Three different atoms in a one-dimensional trap

Atoms A, B and C of masses 3, 6 and 1 move on a continuous line, each in a harmonic trap with ħ = ω = 1. Pairs repel by gδ(x − x′), with g(AB) = 0.5, g(AC) = 3 and g(BC) = 3. E is the lowest level of odd parity of the internal motion, without the centre of mass's ½.

Bounds are rounded outwards (lower ones down, upper ones up). Gaps come from the printed numbers.

In mass-scaled coordinates this is a plane oscillator, where a pair of reduced mass μ makes a δ line of strength γ = g√μ: 0.5√2 = 0.70711 for AB, 3√(3/4) = 2.5981 for AC and 3√(6/7) = 2.7775 for BC. Each ordering fills a wedge of angle φ, with cos²φ = 2 × (3/4)/3² = 1/6 (65.91°) for BAC, cos²φ = 2 × (6/7)/6² = 1/21 (77.40°) for ABC and cos²φ = (3/4) × (6/7)/1² = 9/14 (36.70°) for ACB. Free levels are 2, 2, 4, 4, 4, 4, 6, 6, …, and hard cores on all three pairs give 1 + 180°/77.40° in ABC, so 2 ≤ E ≤ 3.326.

In the free states with (1, 0) and (0, 1) quanta along and across AB, √π V = 0.70711 × [[1, 0], [0, 0]] + 2.5981 × [[1/6, 0.3727], [0.3727, 5/6]] + 2.7775 × [[1/21, −0.2130], [−0.2130, 20/21]] ≈ [[1.272, 0.377], [0.377, 4.810]], with eigenvalues 1.232 and 4.850, so first order estimates 2 + 1.232/√π = 2.695.

Weinstein weakens each line by letting it act on only n Hermite modes. With G their free resolvent, each negative eigenvalue of 1/γ + G(ε) is a level lifted above ε. Take ε = 2.47 and the mode x exp(−x²/2), which leaves 0.97 for the motion across. On one line G = Γ(−0.235)/2Γ(0.265) = −0.7526. Between lines whose directions differ by θ, √π G = Σⱼ C(2j, j) 4⁻ʲ cos²ʲ⁻¹θ (cos²θ − 2j sin²θ)/(2j + 2 − ε):
AB and AC, θ = 65.91°: √(1/6) × [−1/0.47 − (3/4)/1.53 − (19/96)/3.53 − (145/3456)/5.53 − 0.00823/7.53 + …], so the whole series gives G = −0.6179
AB and BC, θ = 77.40°: √(1/21) × [−1/0.47 − (13/14)/1.53 − (79/1176)/3.53 − (85/21168)/5.53 − 0.000224/7.53 + …], so G = −0.3391
AC and BC, θ = 180° − 36.70°: −√(9/14) × [−1/0.47 − (1/28)/1.53 − (297/1568)/3.53 − (1215/6272)/5.53 − 0.161/7.53 + …], so G = 1.0378.
On AB, AC and BC, 1/γ + G = [[1.4142 − 0.7526, −0.6179, −0.3391], [−0.6179, 0.3849 − 0.7526, 1.0378], [−0.3391, 1.0378, 0.3600 − 0.7526]], with eigenvalues −1.44, −0.0052 and 1.34. Of two free levels under 2.47, none can stay, so E ≥ 2.47. At 2.52, [[0.785, −0.575, −0.316], [−0.575, −0.245, 0.946], [−0.316, 0.946, −0.269]] lifts one of two, too few.

Rayleigh–Ritz with polynomials in each wedge's polar coordinates gives upper bounds. Gaps are relative to the shift from 2, about 0.474.
n | trial functions | lower | upper | gap | time
1 | 6 | 2.471 | 2.529 | 12% | 0.13 s
2 | 18 | 2.4734 | 2.4747 | 0.27% | 0.15 s
4 | 60 | 2.473654 | 2.473712 | 0.012% | 0.17 s
8 | 126 | 2.473695 | 2.473707 | 0.0025% | 0.26 s
16 | 270 | 2.4737038 | 2.4737058 | 0.00042% | 0.53 s
32 | 432 | 2.47370533 | 2.47370574 | 8.6×10⁻⁵% | 1.3 s
So 2.47370533 ≤ E ≤ 2.47370574. Eight modes give 2.135 without AB (whose trial ⟨V⟩ is 0.257), 2.276 without AC (whose trial ⟨V⟩ is 0.029) and 2.218 without BC (whose trial ⟨V⟩ is 0.046).

The same methods enclose the other low levels of this symmetry.
level | free | bounds (lower at n = 8) | all cores hard
second | 2 | [3.188966, 3.189007] | 1 + 180°/65.91° ≈ 3.731 in BAC
third | 4 | [4.416660, 4.416689] | 3 + 180°/77.40° ≈ 5.326 in ABC
fourth | 4 | [4.688947, 4.688959] | 1 + 360°/77.40° ≈ 5.651 in ABC
fifth | 4 | [4.770082, 4.770090] | 3 + 180°/65.91° ≈ 5.731 in BAC
sixth | 4 | [5.15002, 5.15018] | 1 + 180°/36.70° ≈ 5.905 in ACB

Scaling all couplings:
g(AB), g(AC), g(BC) | lower at n = 16 | upper
0.05, 0.3, 0.3 | 2.0660780 | 2.0660781
0.25, 1.5, 1.5 | 2.2794221 | 2.2794227
1, 6, 6 | 2.7274202 | 2.7274251
5, 30, 30 | 3.1886264 | 3.1886341